The monomer–dimer gas on a three-dimensional net with coordination 3, 4 and 5

The infinite net has sites A, B and C in each cell (r₁,r₂,r₃). The bonds are A–B(−1,0,0), A–C, A–C(0,0,−1), B–B(0,0,1), B–C, B–C(0,1,0) and their translates, where a bare letter means cell 0. Dimers cover bonds, no two sharing a site, with activity z = 1. Bound the pressure p = lim (ln Z)/N per site.

Bounds are rounded outwards (lower ones down, upper ones up). Gaps and percentages come from the printed numbers.

By Heilmann–Lieb the matching polynomial's roots are real, with squares x ≤ 4(5 − 1) = 16. So p is the mean of g(x) = ½ ln(1 + x), whose derivatives alternate in sign. By Godsil, ⟨xᵏ⟩ counts closed walks of length 2k on the tree of self-avoiding paths.

From A, the paths of 1, 2, … steps number 3, 10, 34, 106, 314, and the closed walks of 2, 4, … steps 3, 3² + 4 + 2×3 = 19, 3³ + 2×3×10 + 4² + 2×3² + 34 = 155, then 1437 and 14343.
From B, the paths of 1, 2, … steps number 5, 16, 46, 142, 442, and the closed walks of 2, 4, … steps 5, 5² + 2 + 2×4 + 2×3 = 41, 5³ + 2×5×16 + 2² + 2×4² + 2×3² + 46 = 385, then 3867 and 40489.
From C, the paths of 1, 2, … steps number 4, 12, 40, 124, 366, and the closed walks of 2, 4, … steps 4, 4² + 2×2 + 2×4 = 28, 4³ + 2×4×12 + 2×2² + 2×4² + 40 = 240, then 2288 and 23230.
With three rings of 5 bonds per cell, the mean first departs from that on the tree of all non-reversing paths at k = 5: 78092/3 − 10×3/3 = 78062/3.

For k = 0, 1, …, the moments mₖ = ⟨xᵏ⟩ begin 1, 4, 88/3, 260, 7592/3, 78062/3, 831820/3, 9088574/3. The means of (16 − x)xᵏ begin 12, 104/3, 628/3, 4888/3, 14470, 417172/3.

A Gauss, Radau or Lobatto rule replaces the spectrum by a few weighted nodes with the same moments up to order K, fixing none, one or both ends of x's range as nodes. The others are the roots of a polynomial that is orthogonal under the weight which vanishes at those ends. The rule integrates a Hermite interpolant of g, whose remainder has one sign, so rules with a node at 0 give lower bounds and the others upper bounds.
K = 1: Lobatto gives (3/4) g(0) + (1/4) g(16), so p ≥ 0.354.
   Gauss gives g(4), so p ≤ 0.805.
K = 2: Radau gives (5/11) g(0) + (6/11) g(22/3), so p ≥ 0.578.
   Radau gives (54/59) g(26/9) + (5/59) g(16) ≈ 0.622 + 0.120, so p ≤ 0.742.
K = 3: Lobatto gives (737/1884) g(0) + 0.5763 g(157/26) + (101/3108) g(16) ≈ 0 + 0.562 + 0.046, so p ≥ 0.608.
   Gauss, from the roots of 30x² − 321x + 404, gives 0.6734 g(1.457) + 0.3266 g(9.243) ≈ 0.303 + 0.380, so p ≤ 0.683.
K = 4: Radau, from the roots of 101x² − 1404x + 3731, gives 0.2888 g(0) + 0.4954 g(3.579) + 0.2158 g(10.32) ≈ 0 + 0.3769 + 0.2618, so p ≥ 0.638.
   Radau, from the roots of 737x² − 6916x + 7123, gives 0.61249 g(1.1777) + 0.37485 g(8.206) + 0.012658 g(16) ≈ 0.2383 + 0.4161 + 0.0179, so p ≤ 0.673.
K = 5: Lobatto, from the roots of 14246x² − 180622x + 421117, gives 0.26329 g(0) + 0.47586 g(3.079) + 0.25607 g(9.599) + 0.0047842 g(16) ≈ 0 + 0.3345 + 0.3023 + 0.0068, so p ≥ 0.643.
   Gauss, from the roots of 6466x³ − 109974x² + 453823x − 270548, gives 0.4789 g(0.7147) + 0.3656 g(5.349) + 0.1555 g(10.94) ≈ 0.129 + 0.338 + 0.193, so p ≤ 0.660.
K = 6: Radau, from the roots of 135274x³ − 2740524x² + 15607699x − 21905750, gives 0.2142 g(0) + 0.3993 g(2.094) + 0.2695 g(6.814) + 0.1170 g(11.35) ≈ 0 + 0.2255 + 0.2770 + 0.1470, so p ≥ 0.6495.
   Radau, from the roots of 887002x³ − 14016476x² + 52217195x − 26775198, gives 0.44340 g(0.60825) + 0.36769 g(4.7534) + 0.18708 g(10.440) + 0.0018323 g(16) ≈ 0.1053 + 0.3217 + 0.2280 + 0.0026, so p ≤ 0.6576.

Gaps are relative to the last row's midpoint, p ≈ 0.653, and some odd K are skipped.
K | p ≥ | p ≤ | gap/p
6 | 0.6495 | 0.6576 | 1.2%
7 | 0.6506 | 0.6548 | 0.64%
8 | 0.6520 | 0.6542 | 0.34%
10 | 0.65274 | 0.65332 | 0.089%
12 | 0.65292 | 0.65309 | 0.026%
14 | 0.652972 | 0.653018 | 0.0070%
15 | 0.652977 | 0.653003 | 0.0040%
These rules and 15 exact moments took 4 s. The Mayer series begins 2 − 22/3 + 130/3 − 949/3 ≈ −278.3, with growing terms. At K = 8, knowing only x ≤ 32 gives p ≤ 0.6545, and having no ceiling p ≤ 0.6548, which multiply the gap by 1.1 and 1.3.

The covered share of the sites is ρ = ⟨zx/(1 + zx)⟩. Its derivatives in x alternate too, and the rules without the top node are Padé approximants. These are the first few.
ρ ≤ 4z/(1 + 4z) = 0.8000
ρ ≥ 12z/(3 + 22z) = 0.4800
ρ ≤ (120z + 404z²)/(30 + 321z + 404z²) ≤ 0.6941
ρ ≥ (1212z + 7960z²)/(303 + 4212z + 11193z²) ≥ 0.5839
ρ ≤ (77592z + 750680z² + 811644z³)/(19398 + 329922z + 1361469z² + 811644z³) ≤ 0.6502
K = 15 gives 0.62657 ≤ ρ ≤ 0.62679. The Bethe approximation, which ignores rings, gives p ≈ 0.65321, and that lies 0.032% of p above the upper bound.